Quantum free energy of two oscillators with a biquadratic coupling at T = 1/2

With ħ and Boltzmann's constant 1, H = (p_x² + p_y²)/2 + V on the whole plane, and V = x² + 2y² + (1/2)x²y². Bound F = −T ln Z, where Z = tr e^(−H/T).

Bounds are rounded outwards (lower ones down, upper ones up), and the gaps between them come from the printed numbers.

Take a Gaussian state centred at 0 with covariances [3/8, 0; 0, 1/4] in position and [4/5, 0; 0, 11/10] in momentum. By Wick, ⟨x²y²⟩ = 3/32, ⟨x²⟩ = 3/8 and ⟨y²⟩ = 1/4, so ⟨H⟩ = 19/20 + 3/64 + 3/8 + 1/2 = 599/320. The covariances' product has eigenvalues (n + ½)² = 11/40, 3/10, and those Bose occupations give the entropy S = Σ[(n + 1)ln(n + 1) − n ln n] ≈ 0.3093. Any state has ⟨H⟩ − TS ≥ F (Gibbs–Bogoliubov), so F ≤ 1.7173.

Oscillator states |n,m⟩ of frequencies 3/2 and 2 have ⟨H⟩ = (1/6)nm + (3/2)n + (25/12)m + 7/4, whose lowest values are 1.750, 3.250, 3.833, 4.750, 5.500, 5.917. By Peierls's inequality their Boltzmann factors sum to at most Z, so all those with n, m ≤ 17 together give F ≤ 1.7168.

From below, V = x² + 2y² + P with P = (1/2)(xy)² ≥ 0. Dropping P lowers every level, and leaves a harmonic well with floor 0 and ω² = 2, 4. The floor plus Σ T ln(2 sinh(ω/2T)), about 0.6766 + 0.9908, gives F ≥ 1.6674.

Golden–Thompson, tr e^(A+B) ≤ tr e^A e^B, puts F above its classical value: Z ≤ (T/2π) ∫e^(−V/T). The first factor is 0.079577, and interval arithmetic puts the integral at most 1.08004, so F ≥ 1.2270.

Jensen's inequality for paths about their centroid (Feynman–Hibbs) smears V with variance 1/(12T) = 1/6 into (1/2)x²y² + (13/12)x² + (25/12)y² + 37/72. The same formula then bounds Z from below, with an integral of at least 0.36479, so F ≤ 1.7698.

Now keep P, and let Π project on the harmonic well's states of few quanta. The levels of ΠHΠ bound F from above. Replacing P by the smaller PΠ(ΠPΠ)⁻¹ΠP (Bazley–Fox) bounds it from below, and changes only finitely many harmonic levels, so the rest sum exactly. Gaps are relative to the estimated mean energy above V's minimum, Δ ≈ 1.86.
quanta | states | F ≥ | F ≤ | gap/Δ | time
1 | 3 | 1.7135 | 1.7199 | 0.34% | <0.01 s
2 | 6 | 1.7143 | 1.7164 | 0.11% | <0.01 s
4 | 15 | 1.71455 | 1.71472 | 0.0091% | <0.01 s
6 | 28 | 1.7145611 | 1.7145708 | 0.00052% | <0.01 s
8 | 45 | 1.7145618 | 1.7145624 | 3.2×10⁻⁵% | 0.01 s
With 15 states the first levels lie in [1.7483, 1.7484], [3.240, 3.243], [3.824, 3.827], [4.723, 4.728], [5.464, 5.469], [5.898, 5.902].

These are the bounds on F over a range of temperatures, with each simple method's parameters chosen anew.
T | harmonic: F ≥ | classical: F ≥ | 45 states | Gaussian: F ≤ | Peierls: F ≤ | Hibbs: F ≤
1 | 1.283 | 1.091 | [1.364, 1.365] | 1.374 | 1.371 | 1.374
1/2 | 1.667 | 1.227 | [1.714, 1.715] | 1.718 | 1.717 | 1.770
1/4 | 1.706 | 0.956 | [1.747, 1.748] | 1.750 | 1.750 | 2.041
1/8 | 1.707 | 0.650 | [1.748, 1.749] | 1.750 | 1.750 | 2.901